Glauber dynamics of a lattice gas on the diamond chain

Every site of the diamond chain (each hub site has 4 slanted bonds; each side site has 2 slanted bonds and 1 vertical bond) has a particle (●) or none (○). A configuration's weight has a factor 1/2 per slanted bond with both ends occupied, 0 per vertical bond with both ends occupied and 1/4 per particle on hub sites. At rate 1 each site is redrawn given the rest. Bound the generator's least nonzero decay rate Δ, for all large periodic systems whose length is a multiple of 6 cells.

All bounds and ranges are rounded outwards (lower limits down, upper ones up). The percentage width comes from the printed bounds.

Dobrushin's bound. A one-site difference between two coupled copies heals at rate 1. It spreads to a neighbour no faster than its influence, the total variation by which it changes that neighbour's law. So Δ ≥ 1 − Σ influence. Throughout, outside neighbours are treated as independent, even if shared or adjacent, which only adds cases. A site's law, as one neighbour (the partner) changes, with one row for each value of its odds:
other neighbours | odds ●:○ without the partner | P(●) if the partner is ●, ○ | influence
hub site, slanted bond:
slanted ●●● | 1:32 | 1/65, 1/33 | 32/2145
slanted ●●○ | 1:16 | 1/33, 1/17 | 16/561
slanted ●○○ | 1:8 | 1/17, 1/9 | 8/153
slanted ○○○ | 1:4 | 1/9, 1/5 | 4/45
side site, slanted bond:
slanted ●, vertical ● | 0:1 | 0, 0 | 0
slanted ●, vertical ○ | 1:2 | 1/5, 1/3 | 2/15
slanted ○, vertical ○ | 1:1 | 1/3, 1/2 | 1/6
side site, vertical bond:
slanted ●● | 1:4 | 0, 1/5 | 1/5
slanted ●○ | 1:2 | 0, 1/3 | 1/3
slanted ○○ | 1:1 | 0, 1/2 | 1/2
Here 1 − max(4·1/6, 2·4/45 + 1·1/2) gives Δ ≥ 29/90.

Pairs. Minus the generator is a sum H of projectors hₓ = 1 − (conditional average over site x), which commute unless adjacent, so H² ≥ H + Σ{h,h′} over bonds. Also {h,h′} ≥ −c(th + h′/t) for any t > 0, with c the two sites' maximal correlation given the rest. The largest distinct values:
bond | their odds without each other | joint weights | c²
slanted | 1:8, 1:2 | [[1,4], [16,32]] | 32²/(5·48·17·36) = 16/2295
slanted | 1:8, 1:1 | [[1,2], [16,16]] | 16²/(3·32·17·18) = 4/459
slanted | 1:4, 1:2 | [[1,4], [8,16]] | 16²/(5·24·9·20) = 8/675
slanted | 1:4, 1:1 | [[1,2], [8,8]] | 8²/(3·16·9·10) = 2/135
vertical | 1:4, 1:1 | [[0,1], [4,4]] | 4²/(1·8·4·5) = 1/10
vertical | 1:2, 1:2 | [[0,1], [1,2]] | 1²/(1·3·1·3) = 1/9
vertical | 1:2, 1:1 | [[0,1], [2,2]] | 2²/(1·4·2·3) = 1/6
vertical | 1:1, 1:1 | [[0,1], [1,1]] | 1²/(1·2·1·2) = 1/4
So c ≤ 0.1218 on slanted bonds and 1/2 on vertical bonds. Then weighting hub and side sites 3:4 multiplies each term by the neighbour's weight over the site's, and 1 − max((16/3)·0.1218, (3/2)·0.1218 + 1·1/2) gives Δ ≥ 0.3173.

The coefficient of h may depend on the other sites, which h leaves alone. An exact check shows {h,h′} + ah + a′h′ ≥ 0 with these a, listed by the site's odds without its partner, for partner ●, ○ (a dash where h vanishes):
hub site, slanted bond: 1:32 → 0.4, 0.76; 1:16 → 0.8, 0.01; 1:8 → 0.3, 0.08; 1:4 → 0.35, 0.15
side site, slanted bond: 1:2 → 0.2, 0.05; 1:1 → 0.21, 0.05
side site, vertical bond: 1:4 → –, 0.21; 1:2 → –, 0.34; 1:1 → –, 0.51
Over its bonds, a site's a add up to 2·0.01 + 2·0.3 = 0.62 amid slanted ●●○○ (hub); 3·0.08 + 0.35 = 0.59 amid slanted ●○○○ (hub); 4·0.15 = 0.6 amid slanted ○○○○ (hub); 2·0.2 + 0.21 = 0.61 amid slanted ●●, vertical ○ (side); 0.05 + 0.21 + 0.34 = 0.6 amid slanted ●○, vertical ○ (side); 2·0.05 + 0.51 = 0.61 amid slanted ○○, vertical ○ (side). Leaving out cases in which two neighbours exclude each other, the largest possible sum is 0.62, so Δ ≥ 0.38.

Clusters. A semidefinite program shares the products in H² among the bonds and the connected sets of k sites, so that each set's Σb{h,h′} + Σah is ≥ 0 for every boundary. Then Δ ≥ 1 − Σa, summed over the sets that contain a site, amid neighbours that do not exclude each other.
k | shapes | boundary cases | Δ ≥ (each a constant) | Δ ≥ (each a depends on the neighbours) | unknowns in the latter | seconds
2 | 2 | 18 | 0.324 | 0.411 | 15 | 0.03
3 | 3 | 65 | 0.503 | 0.509 | 55 | 0.1
4 | 3 | 114 | 0.507 | 0.515 | 81 | 0.5
5 | 5 | 288 | 0.511 | 0.521 | 137 | 6
Without the positive products of non-neighbours, k = 5 gives 0.515.

Upper bound. Δ ≤ ⟨H²⟩/⟨H⟩ for any test function. Take Σεₓuₓ, with u = 1, 0 on ●, ○ and ε having phases in multiples of π/3 whose differences have mean cosine 0 on slanted bonds and −1 on vertical bonds (averaging over the pattern's symmetric images gives every such bond that mean), of size 1:4 on hub and side sites. With dₓ = hₓuₓ, the ratio is 1 + 2Σ_bonds Re(ε*ε′)⟨dd′⟩/Σ_sites |ε|²⟨d²⟩. Each average lies between its extremes over all boundary conditions of a surrounding patch:
patch | ⟨d²⟩ hub | ⟨d²⟩ side | ⟨dd′⟩ slanted | ⟨dd′⟩ vertical | Δ ≤
6 sites (0.02 s) | 0.0883 to 0.0978 | 0.166 to 0.1666 | 0.0108 to 0.0119 | 0.0761 to 0.0795 | 0.552
10 sites (0.03 s) | 0.0893 to 0.0902 | 0.16628 to 0.166289 | 0.0108 to 0.011 | 0.07761 to 0.07768 | 0.542
14 sites (0.05 s) | 0.0897 to 0.08972 | 0.166282 to 0.166284 | 0.010927 to 0.01093 | 0.077631 to 0.077639 | 0.541
20 sites (0.9 s) | 0.089711 to 0.089712 | 0.166283 to 0.166284 | 0.010928 to 0.010929 | 0.077638 to 0.077639 | 0.541
Per cell, the last is 1 + (−32·0.077638)/(0.089712 + 32·0.166284). So 0.521 ≤ Δ ≤ 0.541, a width of 3.7% of the upper bound.